Raising a lower bound with T1 and T2 operators, a few at a time: one C–N π bond and one C–S σ bond of the molecule CC(N)=S with its C2–S bond stretched to 2.30 Å, with one electron removed

The molecule C₂H₅NS (SMILES CC(N)=S, with its heavy atoms numbered from the left), with its C2–S bond stretched from 1.64 to 2.30 Å. Bond lengths in Å: C2–N 1.34. We keep 4 electrons in 4 localized RHF/6-31G orbitals, and freeze the other 36. Filled in the mean field: 1 = π(C2–N), 2 = σ(C2–S). Empty: 3 = σ*(C2–S), 4 = π*(C2–N).

Let a_p and b_p remove an up and a down electron from orbital p, and E_pq = a_p†a_q + b_p†b_q. Then H = Σ h_pq E_pq + ½ Σ (pq|rs) (E_pq E_rs − δ_qr E_ps) is defined by these rounded integrals, with h_pq = h_qp and (pq|rs) = (qp|rs) = (rs|pq). Any others are set to zero. That can drop small repulsion integrals, apart from their mean field, which we add to h. With that and the rounding, this H is only a model of the active space. Energies are in millihartree.
h11 = −1694, h22 = −1715, h33 = −1028, h44 = −1448, h14 = −39, h23 = −243
(11|11) = 567, (11|22) = 304, (11|33) = 225, (11|44) = 425, (22|22) = 569, (22|33) = 416, (22|44) = 455, (33|33) = 440, (33|44) = 316, (44|44) = 543
(12|12) = 9, (13|13) = 2, (14|14) = 100, (23|23) = 112, (24|24) = 48, (34|34) = 15
(11|14) = −98, (11|23) = 68, (22|14) = 78, (22|23) = 111, (33|14) = 45, (33|23) = −13, (44|14) = 54, (44|23) = 127
(12|13) = 4, (12|24) = 19, (12|34) = 10, (13|24) = 9, (13|34) = 6, (14|23) = 30, (24|34) = 25

Here we take one electron away, and keep the same orbitals and geometry.

E₀ is the lowest energy of this finite-basis H for 3 electrons with total spin 1/2. ⟨H⟩ is linear in the moments γ_pq = ⟨E_pq⟩ and Γ(pq|rs) = ⟨E_pq E_rs⟩ − δ_qr γ_ps, the spin-free one- and two-electron reduced density matrices (RDMs). As H is real, we can take the state to be real, with γ_pq = γ_qp and Γ(pq|rs) = Γ(rs|pq) = Γ(qp|sr). Minimizing ⟨H⟩ over all values of the moments that meet a chosen set of necessary conditions is a semidefinite program, and gives a lower bound (the variational 2-RDM method, or bootstrap).

Our operators are the excitations E_pq, the triplet excitations M_pq = √6 b_p†a_q, the singlet pairs S_pq = b_q a_p + b_p a_q, the triplet pairs T_pq = √6 a_q a_p, the hole pairs S† and T†, and c_p = √2 a_p and c†. The square roots only clear fractions. Averaging a state over all directions of its spin leaves γ and Γ unchanged, so we always do so, for trial states too. Then γ and Γ determine the averages of our operators' products, through ⟨a_p†a_q⟩ = γ_pq/2, ⟨a_p†b_r†b_s a_q⟩ = [2Γ(pq|rs) + Γ(ps|rq)]/6 and ⟨a_p†a_r†a_s a_q⟩ = [Γ(pq|rs) − Γ(ps|rq)]/6, and the same with a and b exchanged.

The N-representability conditions that we impose are:
- Sum rules, two for the number of electrons and one for the total spin: Σ γ_pp = 3, Σ_r Γ(pq|rr) = 2γ_pq and Σ Γ(pq|qp) = 0.
- The square O†O has ⟨O†O⟩ ≥ 0 for every real combination O of the operators in a chosen basis, so that their moment matrix ⟨A†B⟩ is positive semidefinite. It has a block for each type of operator, and the constant 1 counts as type E. Complete blocks give the P (S, T), Q (S†, T†) and G (E, M) conditions.

For a cubic operator O, the three-body terms cancel in the anticommutator {O†, O} = O†O + OO†, which we take as its square. So ⟨{O†, O}⟩ ≥ 0 is one more condition on the same moments (Erdahl). Cubic operators in the basis get blocks of their own, with entries ⟨{A†, B}⟩. The blocks Ec and Ma hold the products E_pq c_r (spin 1/2) and M_pq a_r (spin 3/2), and if complete they give the T2 condition. Sc and Ta hold S_pq c_r (spin 1/2) and T_pq a_r (spin 3/2), and give T1. Not all are independent, as S_pq c_r + S_qr c_p + S_rp c_q = 0. As in the T2′ condition, block Ec can also take linear operators L′ and L″, through ⟨(O + L′)†(O + L′) + (O + L″)(O + L″)†⟩ ≥ 0.

This H is small enough to diagonalize, so we do that first. To make a trial state, we take the main kets of the exact lowest state, and optimize and round their amplitudes. This trial state, which we don't normalize, gives an upper bound. In its kets, pq creates the singlet pair a_p†b_q† + a_q†b_p†, pp creates a_p†b_p†, and a lone p creates a_p†.
ψ = 200|11 2⟩ + 55|14 2⟩ + 36|11 3⟩ − 35|44 2⟩ + 26|24 1⟩ − 6|13 4⟩ − 6|44 3⟩
Its energy is U ≈ −4006.292. The orbitals hold 1.85, 0.97, 0.03 and 0.15 electrons. By the gap we mean U minus the lower bound, and by a gain or loss a rise or fall of the lower bound. We also use E₀ to judge our progress and decide when to stop.

We start with every linear and quadratic operator in the basis. The bound is then −4011.83.

At each step we look for single operators or small groups that would rule out the current minimizer, and shortlist them, mainly by cheap estimates that use ψ. We try each candidate by solving again, and keep the one that raises the bound most per operator. Those that we show or work through are picked afterwards: the winner, and a sample that favours large gains and violations. Choices are made before rounding, and ties or very near ties are broken arbitrarily. Gains, losses and computed bounds follow from the rounded gaps, so a very small gain or loss shows as zero. Moments, matrix entries, weights and other diagnostics are each rounded from unrounded values, so they can disagree in the last digits, or show as zero when small. Numbers are computed in floating point unless they are called proved. Proved bounds are rounded outwards, and the windows between them come from the printed numbers. By the minimizer we mean the optimal moments, taken near their analytic centre if they aren't unique.

If a square averages to −v at the minimizer, forcing it up to zero should raise the bound by about kv²/2, where k is its stiffness. A new operator often gains more than that, since it allows other squares too. One extra solve gives the stiffness of every square: 1/k = gᵀ(∇²Φ)⁻¹g, where g is the gradient of that average with respect to the independent moments, and Φ = −μ Σ log det is the interior-point solver's barrier, summed over the blocks and scalar inequalities, at the central path's point with μ = gap/200.

Step 1. The gap is 5.54. We try 22 candidates, and show 11.
(a) The minimizer has γ14 = 0.16 (0.30 in ψ; coefficient −78 in ⟨H⟩) and γ44 = 0.125 (0.151 in ψ). For A = M41a4 and B = M11a4,
⟨{A†, A}⟩ = 3γ44 − Γ(11|44) − 2Γ(14|41) − 3Γ(44|44) = −0.028
⟨{A†, B}⟩ = 3γ14 − 3Γ(11|14) − 3Γ(14|44) = −0.17, ⟨{B†, B}⟩ = 3γ11 − 3Γ(11|11) − Γ(11|44) − 2Γ(14|41) = 0.91
So O = A + 0.2B has ⟨{O†, O}⟩ = −0.060, against 0.094 in ψ.
Adding M11a4 and M41a4 would give the enlarged matrix the lowest eigenvalue −0.057, whose eigenvector's square has stiffness 400, which suggests a gain of 0.65. They gain 0.47, and separately they gain 0.00 and 0.19.
(b) The minimizer has Γ(11|11) = 1.21 (1.75 in ψ). For A = S11c4 and B = S44c1,
⟨{A†, A}⟩ = 8 − 8γ11 − 4γ44 + 4Γ(11|11) + 4Γ(11|44) = −0.004
⟨{A†, B}⟩ = 4γ14 − 4Γ(11|14) − 4Γ(14|44) = −0.23, ⟨{B†, B}⟩ = 8 − 4γ11 − 8γ44 + 4Γ(11|44) + 4Γ(44|44) = 1.25
So O = A + 0.2B has ⟨{O†, O}⟩ = −0.046, against 0 in ψ.
Adding S11c4 and S44c1 would give eigenvalue −0.043 and stiffness 1300, so we expect 1.2. They gain 1.77, and separately they gain 0.00 and 0.00.
(c) The minimizer has γ22 = 1.27 (0.97 in ψ). For A = S12c4 and B = S14c2,
⟨{A†, A}⟩ = 4 − 2γ11 − 2γ22 − 2γ44 + 2Γ(11|22) + Γ(11|44) + 2Γ(12|21) + Γ(22|44) = 0.138
⟨{A†, B}⟩ = −2 + γ11 + γ22 + γ44 − Γ(11|22) − Γ(11|44) − Γ(12|21) − Γ(14|41) + Γ(24|42) = −0.201, ⟨{B†, B}⟩ = 4 − 2γ11 − 2γ22 − 2γ44 + Γ(11|22) + 2Γ(11|44) + 2Γ(14|41) + Γ(22|44) = 0.237
So O = A + 0.8B has ⟨{O†, O}⟩ = −0.032, against 0.0094 in ψ.
Adding S12c4 and S14c2 would give eigenvalue −0.019 and stiffness 3200, so we expect 0.58. They gain 0.61, though neither helps alone.
Gains from other candidates: E14c2, E42c4 and E44c2 → 0.46; M11a4, M21a2 and M41a4 → 0.65; M11a4, M22a4 and M41a4 → 1.51; M22a4 and M41a4 → 0.80; S11c2, S12c4 and S24c1 → 0.79; S11c4 → 0.00; S12c4, S24c1 and S44c2 → 0.78; S24c1 → 0.41.
We keep S11c4 and S44c1.

Step 2. The gap is 3.77. We try 22 candidates, and show 6.
(a) The minimizer has γ22 = 1.27 (0.97 in ψ). For A = S24c1,
⟨{A†, A}⟩ = 4 − 2γ11 − 2γ22 − 2γ44 + Γ(11|22) + Γ(11|44) + 2Γ(22|44) + 2Γ(24|42) = −0.036
So O = A has ⟨{O†, O}⟩ = −0.036, against 0.0019 in ψ.
Adding S24c1 would give eigenvalue −0.036 and stiffness 1200, so we expect 0.78. It gains 0.65.
(b) The minimizer has γ14 = 0.16 (0.30 in ψ; coefficient −78 in ⟨H⟩) and γ44 = 0.125 (0.151 in ψ). For A = M41a4, B = M11a4 and C = M22a4,
⟨{A†, A}⟩ = 3γ44 − Γ(11|44) − 2Γ(14|41) − 3Γ(44|44) = 0.008
⟨{A†, B}⟩ = 3γ14 − 3Γ(11|14) − 3Γ(14|44) = −0.18, ⟨{B†, B}⟩ = 3γ11 − 3Γ(11|11) − Γ(11|44) − 2Γ(14|41) = 0.88
⟨{A†, C}⟩ = −2Γ(12|24) − Γ(14|22) = 0.23, ⟨{B†, C}⟩ = −Γ(11|22) − 2Γ(12|21) = −0.07, ⟨{C†, C}⟩ = 3γ22 − 3Γ(22|22) − Γ(22|44) − 2Γ(24|42) = 2.13
So O = A + 0.2B − 0.1C has ⟨{O†, O}⟩ = −0.051, against 0.054 in ψ.
Adding M11a4, M22a4 and M41a4 would give eigenvalue −0.048 and stiffness 410, so we expect 0.47. They gain 0.46, though none of them helps alone.
Gains from other candidates: M11a4, M21a2 and M41a4 → 0.15; M11a4 and M41a4 → 0.07; S11c2, S12c4 and S24c1 → 1.08; S12c4 and S24c1 → 0.92.
We keep S24c1, which takes three electrons from π(C2–N), σ(C2–S) and π*(C2–N).

Step 3. The gap is 3.12. We try 28 candidates, and show 9.
The minimizer has γ14 = 0.11 (0.30 in ψ; coefficient −78 in ⟨H⟩) and γ44 = 0.11 (0.15 in ψ). For A = M41a4 and B = M11a4,
⟨{A†, A}⟩ = 3γ44 − Γ(11|44) − 2Γ(14|41) − 3Γ(44|44) = 0.015
⟨{A†, B}⟩ = 3γ14 − 3Γ(11|14) − 3Γ(14|44) = −0.23, ⟨{B†, B}⟩ = 3γ11 − 3Γ(11|11) − Γ(11|44) − 2Γ(14|41) = 1.22
So O = A + 0.2B has ⟨{O†, O}⟩ = −0.028, against 0.094 in ψ.
Adding M11a4 and M41a4 would give eigenvalue −0.028 and stiffness 210, so we expect 0.08. They gain 0.06, though neither helps alone.
Other candidates:
add | lowest eigenvector of the enlarged matrix | eigenvalue −v | eigenvector's square in ψ | k | kv²/2 | gain
M11a4, M21a2, M22a4, M41a4 | M41a4 + 0.2 M11a4 − 0.1 M22a4 − 0.06 M21a2 | −0.051 | 0.036 | 520 | 0.68 | 0.67
S11c2, S12c4, S13c4 | 0.7 S24c1 − 0.7 S12c4 − 0.1 S13c4 − 0.1 S11c2 | −0.049 | 0.053 | 410 | 0.49 | 0.76
S11c2, S12c4, S13c4, S44c2 | 0.8 S12c4 − 0.5 S24c1 + 0.1 S13c4 + 0.1 S11c2 + … | −0.064 | 0.021 | 820 | 1.7 | 1.40
S12c4 | 0.9 S24c1 − 0.4 S12c4 | −0.021 | 0.036 | 540 | 0.12 | 0.27
S12c4, S34c1 | 0.9 S24c1 − 0.4 S12c4 + 0.1 S34c1 | −0.034 | 0.038 | 420 | 0.24 | 0.49
S22c1 | S11c4 + 0.2 S44c1 − 0.08 S22c1 | −0.0093 | 0.00007 | 2800 | 0.12 | 0.23
S23c4 | S11c4 + 0.2 S44c1 + 0.04 S23c4 | −0.0019 | 0.0031 | 5100 | 0.01 | 0.02
S34c1 | S24c1 + 0.1 S34c1 | −0.010 | 0.0007 | 9900 | 0.50 | 0.24
We keep S11c2, S12c4, S13c4 and S44c2.

The dual solution is a certificate: it writes ⟨H⟩ as the bound plus nonnegative terms, such as weighted squares. A term's slack is its value in ψ, so the slacks add up to the gap and show where the bound, or ψ, falls short. In a tight certificate, an operator's square can therefore have a large weight only if the operator nearly annihilates ψ. A certificate's split into squares isn't unique, so squares that we quote in different places can come from different splits.

Step 4. The gap is 1.724. We try 22 candidates, and show 10.
Slack in each block or other part of the certificate, leaving out any that rounds to zero: E 0.25, M 0.10, S 0.71, S† 0.27, T 0.04, Sc 0.35.
(a) The minimizer has Γ(11|11) = 1.23 (1.75 in ψ). For A = S11c4, B = S44c1 and C = S24c3,
⟨{A†, A}⟩ = 8 − 8γ11 − 4γ44 + 4Γ(11|11) + 4Γ(11|44) = 0.03786
⟨{A†, B}⟩ = 4γ14 − 4Γ(11|14) − 4Γ(14|44) = −0.2127, ⟨{B†, B}⟩ = 8 − 4γ11 − 8γ44 + 4Γ(11|44) + 4Γ(44|44) = 1.195
⟨{A†, C}⟩ = −2Γ(12|13) = 0.026, ⟨{B†, C}⟩ = 2Γ(13|42) = 0.00, ⟨{C†, C}⟩ = 4 − 2γ22 − 2γ33 − 2γ44 + Γ(22|33) + 2Γ(22|44) + 2Γ(24|42) + Γ(33|44) = 1.22
So O = A + 0.18B − 0.02C has ⟨{O†, O}⟩ = −0.00055, against 0.00070 in ψ.
Adding S24c3 would give eigenvalue −0.00055 and stiffness 63000, so we expect 0.010. It gains 0.018.
(b) The minimizer has γ22 = 1.26 (0.97 in ψ). For A = S24c1, B = S11c3, C = S12c4 and D = S13c4,
⟨{A†, A}⟩ = 4 − 2γ11 − 2γ22 − 2γ44 + Γ(11|22) + Γ(11|44) + 2Γ(22|44) + 2Γ(24|42) = 0.0054
⟨{A†, B}⟩ = −2Γ(12|34) − 2Γ(14|32) = 0.0132, ⟨{B†, B}⟩ = 8 − 8γ11 − 4γ33 + 4Γ(11|11) + 4Γ(11|33) = 0.272
⟨{A†, C}⟩ = −2 + γ11 + γ22 + γ44 − Γ(11|22) − Γ(12|21) + Γ(14|41) − Γ(22|44) − Γ(24|42) = 0.0127, ⟨{B†, C}⟩ = 2Γ(12|34) = −0.087, ⟨{C†, C}⟩ = 4 − 2γ11 − 2γ22 − 2γ44 + 2Γ(11|22) + Γ(11|44) + 2Γ(12|21) + Γ(22|44) = 0.195
⟨{A†, D}⟩ = γ23 − Γ(11|23) − Γ(12|31) − Γ(23|44) − Γ(24|43) = 0.034, ⟨{B†, D}⟩ = 2γ14 − 2Γ(11|14) + 2Γ(13|34) = −0.213, ⟨{C†, D}⟩ = −2γ23 + 2Γ(11|23) + 2Γ(12|31) + Γ(23|44) = −0.058, ⟨{D†, D}⟩ = 4 − 2γ11 − 2γ33 − 2γ44 + 2Γ(11|33) + Γ(11|44) + 2Γ(13|31) + Γ(33|44) = 0.64
So O = A − 0.2B − 0.2C − 0.1D has ⟨{O†, O}⟩ = −0.0045, against 0.0046 in ψ.
Adding S11c3 would give eigenvalue −0.015 and stiffness 4000, so we expect 0.45. It gains 0.419.
Gains from other candidates: S11c3, S14c3 and S44c3 → 0.750; S12c3 → 0.026; S14c3 → 0.251; S22c1 → 0.092; S22c1, S22c4 and S23c4 → 0.204; S23c4 → 0.022; S34c1 → 0.251; S44c3 → 0.274.
We keep S11c3, which takes three electrons from π(C2–N) and σ*(C2–S).

Step 5. The gap is 1.305. We try 22 candidates, and show 7.
Terms with most slack, taking at most one from each block: the square of S34 − 0.62 S13 + 0.45 S24 + 0.19 S12 with weight 72 has 0.47; the square of S22† + 0.34 S23† + 0.19 S14† + 0.06 S33† + … with weight 33 has 0.24.
The minimizer has Γ(33|33) = 0.006 (0.000 in ψ). For A = M33a4, B = M31a3, C = M23a4 and D = M21a3,
⟨{A†, A}⟩ = 3γ33 − 3Γ(33|33) − Γ(33|44) − 2Γ(34|43) = 0.07350
⟨{A†, B}⟩ = 2Γ(13|34) + Γ(14|33) = −0.0201, ⟨{B†, B}⟩ = 3γ33 − Γ(11|33) − 2Γ(13|31) − 3Γ(33|33) = 0.080
⟨{A†, C}⟩ = 3γ23 − 3Γ(23|33) − 2Γ(23|44) − Γ(24|43) = 0.4993, ⟨{B†, C}⟩ = Γ(13|24) + 2Γ(14|23) = −0.0818, ⟨{C†, C}⟩ = 3γ22 − 2Γ(22|33) − 2Γ(22|44) − Γ(23|32) − Γ(24|42) + Γ(33|44) − Γ(34|43) = 3.512
⟨{A†, D}⟩ = Γ(12|34) + 2Γ(14|32) = 0.0403, ⟨{B†, D}⟩ = 3γ23 − 2Γ(11|23) − Γ(12|31) − 3Γ(23|33) = 0.097, ⟨{C†, D}⟩ = Γ(12|24) + Γ(13|34) + 2Γ(14|22) − Γ(14|33) = 0.058, ⟨{D†, D}⟩ = 3γ22 − 2Γ(11|22) + Γ(11|33) − Γ(12|21) − Γ(13|31) − 2Γ(22|33) − Γ(23|32) = 0.93
So O = A + 0.2B − 0.14C − 0.05D has ⟨{O†, O}⟩ = −0.00056, against 0.0053 in ψ.
Adding M21a3, M23a4, M31a3 and M33a4 would give eigenvalue −0.00066 and stiffness 4200, so we expect 0.001. They gain 0.001.
Other candidates:
add | eigenvector | −v | in ψ | k | kv²/2 | gain
M21a3, M23a4, M31a2, M31a3, M33a4 | 0.8 M33a4 + 0.6 M31a3 − 0.1 M23a4 − 0.08 M31a2 + … | −0.0043 | 0.0038 | 4500 | 0.042 | 0.041
S12c3, S22c1 | S11c4 + 0.2 S44c1 + 0.09 S12c3 − 0.06 S22c1 | −0.0056 | 0.0023 | 3700 | 0.058 | 0.096
S22c1 | S11c4 + 0.2 S44c1 − 0.06 S22c1 | −0.0035 | 0.00004 | 4500 | 0.028 | 0.064
S22c1, S22c4, S23c1, S23c4, S33c4 | 0.9 S22c4 + 0.3 S23c4 + 0.2 S22c1 − 0.2 S23c1 + … | −0.020 | 0.0068 | 2200 | 0.44 | 0.547
S22c1, S22c4, S23c4, S33c4 | 0.9 S22c4 + 0.3 S23c4 − 0.3 S11c4 + 0.2 S22c1 + … | −0.017 | 0.0069 | 2000 | 0.29 | 0.419
S23c1 | S11c4 + 0.2 S44c1 − 0.2 S23c1 | −0.0034 | 0.0036 | 6300 | 0.036 | 0.060
We keep S22c1, S22c4, S23c1, S23c4 and S33c4.

Step 6. The gap is 0.758. We try 14 candidates, and show 7.
Slack by part: E 0.10, M 0.07, S 0.39, Sc 0.20.
Terms with most slack: the square of S34 − 0.25 S13 + 0.19 S24 + 0.11 S12 with weight 114 has 0.23; the square of S22c4 + 0.32 S23c4 + 0.2 S22c1 − 0.19 S23c1 + … with weight 42 has 0.17; the square of E14 − 0.61 E11 + 0.36 E23 + 0.73 + … with weight 125 has 0.10.
add | eigenvector | −v | in ψ | k | kv²/2 | gain
S13c2 | 0.9 S22c4 + 0.3 S23c4 + 0.2 S22c1 + 0.1 S13c2 + … | −0.0013 | 0.0036 | 120000 | 0.10 | 0.055
S14c3, S44c3 | 0.6 S24c1 − 0.5 S12c4 + 0.5 S11c3 − 0.3 S14c3 + … | −0.010 | 0.0001 | 1400 | 0.070 | 0.112
S24c3 | 0.9 S22c4 + 0.3 S23c4 − 0.2 S23c1 + 0.05 S24c3 + … | −0.0021 | 0.0028 | 180000 | 0.40 | 0.105
S34c1 | 0.9 S24c1 − 0.2 S12c4 + 0.2 S34c1 + 0.1 S11c3 + … | −0.0026 | 0.0014 | 7300 | 0.025 | 0.040
S34c1, S44c3 | 0.6 S24c1 − 0.5 S12c4 + 0.5 S11c3 + 0.3 S34c1 + … | −0.010 | 0.0001 | 1500 | 0.075 | 0.112
S34c2 | 0.9 S22c4 + 0.3 S23c4 − 0.2 S23c1 − 0.05 S34c2 + … | −0.0022 | 0.0029 | 170000 | 0.41 | 0.105
S44c3 | 0.8 S12c4 − 0.5 S24c1 + 0.1 S13c4 − 0.04 S44c3 + … | −0.0031 | 0.00048 | 5300 | 0.025 | 0.048
We keep S24c3, which takes three electrons from σ(C2–S), σ*(C2–S) and π*(C2–N).

Step 7. The gap is 0.653. We try 11 candidates, and show 5.
(a) The minimizer has γ22 = 1.11 (0.97 in ψ). For A = S24c1, B = S13c4, C = S14c3 and D = S44c3,
⟨{A†, A}⟩ = 4 − 2γ11 − 2γ22 − 2γ44 + Γ(11|22) + Γ(11|44) + 2Γ(22|44) + 2Γ(24|42) = 0.00309
⟨{A†, B}⟩ = γ23 − Γ(11|23) − Γ(12|31) − Γ(23|44) − Γ(24|43) = 0.0103, ⟨{B†, B}⟩ = 4 − 2γ11 − 2γ33 − 2γ44 + 2Γ(11|33) + Γ(11|44) + 2Γ(13|31) + Γ(33|44) = 0.351
⟨{A†, C}⟩ = γ23 + Γ(12|31) − Γ(23|44) − Γ(24|43) = 0.0266, ⟨{B†, C}⟩ = −2 + γ11 + γ33 + γ44 − Γ(11|33) − Γ(11|44) − Γ(13|31) − Γ(14|41) + Γ(34|43) = −0.262, ⟨{C†, C}⟩ = 4 − 2γ11 − 2γ33 − 2γ44 + Γ(11|33) + 2Γ(11|44) + 2Γ(14|41) + Γ(33|44) = 0.525
⟨{A†, D}⟩ = 2Γ(13|24) = −0.088, ⟨{B†, D}⟩ = 2γ14 − 2Γ(13|34) − 2Γ(14|33) − 2Γ(14|44) = 0.59, ⟨{C†, D}⟩ = −4γ14 + 2Γ(14|33) + 4Γ(14|44) = −1.15, ⟨{D†, D}⟩ = 8 − 4γ33 − 8γ44 + 4Γ(33|44) + 4Γ(44|44) = 7.01
So O = A − 0.1B − 0.09C + 0.01D has ⟨{O†, O}⟩ = −0.00088, against 0.00061 in ψ.
Adding S14c3 and S44c3 would give eigenvalue −0.010 and stiffness 1400, so we expect 0.070. They gain 0.096, and separately they gain 0.032 and 0.042.
(b) The minimizer has γ22 = 1.11 (0.97 in ψ). For A = S24c1, B = S34c1 and C = S12c4,
⟨{A†, A}⟩ = 4 − 2γ11 − 2γ22 − 2γ44 + Γ(11|22) + Γ(11|44) + 2Γ(22|44) + 2Γ(24|42) = 0.0031
⟨{A†, B}⟩ = −2γ23 + Γ(11|23) + 2Γ(23|44) + 2Γ(24|43) = −0.0368, ⟨{B†, B}⟩ = 4 − 2γ11 − 2γ33 − 2γ44 + Γ(11|33) + Γ(11|44) + 2Γ(33|44) + 2Γ(34|43) = 0.35
⟨{A†, C}⟩ = −2 + γ11 + γ22 + γ44 − Γ(11|22) − Γ(12|21) + Γ(14|41) − Γ(22|44) − Γ(24|42) = 0.011, ⟨{B†, C}⟩ = γ23 − Γ(11|23) − Γ(12|31) − Γ(23|44) − Γ(24|43) = 0.01, ⟨{C†, C}⟩ = 4 − 2γ11 − 2γ22 − 2γ44 + 2Γ(11|22) + Γ(11|44) + 2Γ(12|21) + Γ(22|44) = 0.24
So O = A + 0.1B − 0.05C has ⟨{O†, O}⟩ = −0.0014, against 0.00052 in ψ.
Adding S34c1 would give eigenvalue −0.0021 and stiffness 8300, so we expect 0.018. It gains 0.032.
Gains from other candidates: S14c3 → 0.032; S34c1 and S44c3 → 0.096; S44c3 → 0.042.
We keep S14c3 and S44c3. The new certificate has S44c3 in the square of S24c1 − 0.61 S12c4 − 0.2 S13c4 + 0.03 S44c3 + …, with weight 30, and its cross terms with S44c3 supply 4.9 of the coefficient 18 of Γ(13|24) in ⟨H⟩.

Step 8. The gap is 0.557. We try 5 candidates, and show 3.
Slack by part: E 0.11, M 0.08, S 0.22, T 0.01, Sc 0.14.
Terms with most slack: the square of S22c4 + 0.33 S23c4 − 0.28 S23c1 + 0.21 S22c1 + … with weight 36 has 0.13; the square of E14 − 0.61 E11 + 0.39 E23 + 0.72 + … with weight 128 has 0.11.
add | eigenvector | −v | in ψ | k | kv²/2 | gain
S12c3 | 0.9 S22c4 + 0.3 S23c4 − 0.2 S11c4 + 0.1 S12c3 + … | −0.00066 | 0.0025 | 56000 | 0.012 | 0.020
S13c2 | 0.8 S22c4 − 0.3 S23c1 + 0.3 S23c4 − 0.1 S13c2 + … | −0.00062 | 0.0023 | 65000 | 0.012 | 0.020
S22c3, S33c2 | 0.8 S22c3 − 0.4 S12c4 + 0.4 S24c1 + 0.2 S11c3 + … | −0.0035 | 0.0023 | 640 | 0.004 | 0.049
We keep S22c3 and S33c2.

Step 9. The gap is 0.508. We try 3 candidates.
add | eigenvector | −v | in ψ | k | kv²/2 | gain
S12c3 | 0.9 S22c4 + 0.3 S23c4 + 0.2 S22c1 + 0.1 S12c3 + … | −0.00064 | 0.0023 | 46000 | 0.009 | 0.017
S13c2 | 0.9 S22c4 − 0.3 S23c1 + 0.3 S23c4 − 0.1 S13c2 + … | −0.00060 | 0.0021 | 54000 | 0.010 | 0.017
S33c1 | 0.7 S22c4 − 0.6 S11c4 + 0.2 S23c4 + 0.006 S33c1 + … | −0.000028 | 0.0015 | 630000 | <0.001 | 0.001
We keep S12c3, which takes three electrons from π(C2–N), σ(C2–S) and σ*(C2–S). The new certificate has S12c3 in the square of S22c4 − 0.67 S11c4 + 0.33 S23c4 + 0.11 S12c3 + …, with weight 29, and its cross terms with S12c3 supply 12 of the coefficient 20 of Γ(12|34) in ⟨H⟩.

With 19 operators added, the bound is −4006.783 and the gap is 0.491. We stop here, after trying two more steps and undoing them, because they gain little per operator. The first one's best candidate, S33c1, would gain only 0.001. Adding many operators at once and pruning them gives no better small group.

To judge what completing one block would gain, we can add up kv²/2 over the negative eigenvectors that it would have at the last minimizer:
block | lowest eigenvalue | Σ kv²/2 | gain
Ec | −0.0044 | 1.0 | 0.415
Ma | −0.00047 | 0.006 | 0.009
Sc | −0.000024 | <0.001 | 0.001
Ta | 0.0043 | 0 | 0.000
Completing every cubic block would leave a gap of 0.073.

Call an orbital full if it holds over 1.5 electrons in ψ, empty if under 0.5, and otherwise half-full. This is what the bound loses when a whole class of operators is taken out of the basis, leaving aside the constant and any linear operators:
block | takes electrons from | puts them into | operators | loss
Sc | full, full, half-full | – | 1 | 0.368
Sc | empty, full, full | – | 2 | 0.364
Sc | empty, full, half-full | – | 4 | 3.08
Sc | empty, empty, full | – | 3 | 1.254
Sc | full, half-full, half-full | – | 1 | 0.192
Sc | empty, half-full, half-full | – | 2 | 0.327
Sc | empty, empty, half-full | – | 4 | 1.023
Sc | empty, empty, empty | – | 2 | 0.452

The sum-of-squares certificate for the conditions that we chose, rounded to rational numbers and verified in exact arithmetic, proves E₀ ≥ −4006.783. These are some of its main squares:
weight | operator | slack
161 | E14 − 0.61 E11 + 0.32 E23 + 0.74 + … | 0.110
72 | S44 + 0.38 S14 + 0.12 S22 + 0.1 S11 | 0.012
37 | S24c1 − 0.36 S12c4 − 0.15 S13c4 − 0.11 S14c3 + … | 0.005
29 | S22c4 − 0.67 S11c4 + 0.33 S23c4 + 0.23 S22c1 + … | 0.075
26 | S22c3 + 0.76 S11c3 − 0.17 S33c2 − 0.17 S14c3 + … | 0.110
11 | S12c4 + 0.38 S11c3 − 0.18 S44c2 + 0.16 S13c4 + … | 0.009
To see why S44 and S11 go together, note that S44|44 2⟩ = S11|11 2⟩. These kets have amplitudes −35 and 200 in ψ, so they cancel in S44 + 0.17 S11. Its square averages to 0.0001 in ψ, against 0.11 for S44 alone.
Note that (S22c4)†|11 3⟩ = −2 (S23c4)†|11 2⟩. These kets have amplitudes 36 and 200 in ψ, so they cancel in the adjoint of S22c4 + 0.36 S23c4. Its square averages to 0.011 in ψ, against 0.23 for S22c4 alone.

With the trial state, we have proved −4006.783 ≤ E₀ ≤ −4006.291, a window of 0.492. Our earlier diagonalization gave E₀ ≈ −4006.310, so the lower bound is off by 0.473 and the upper by 0.019.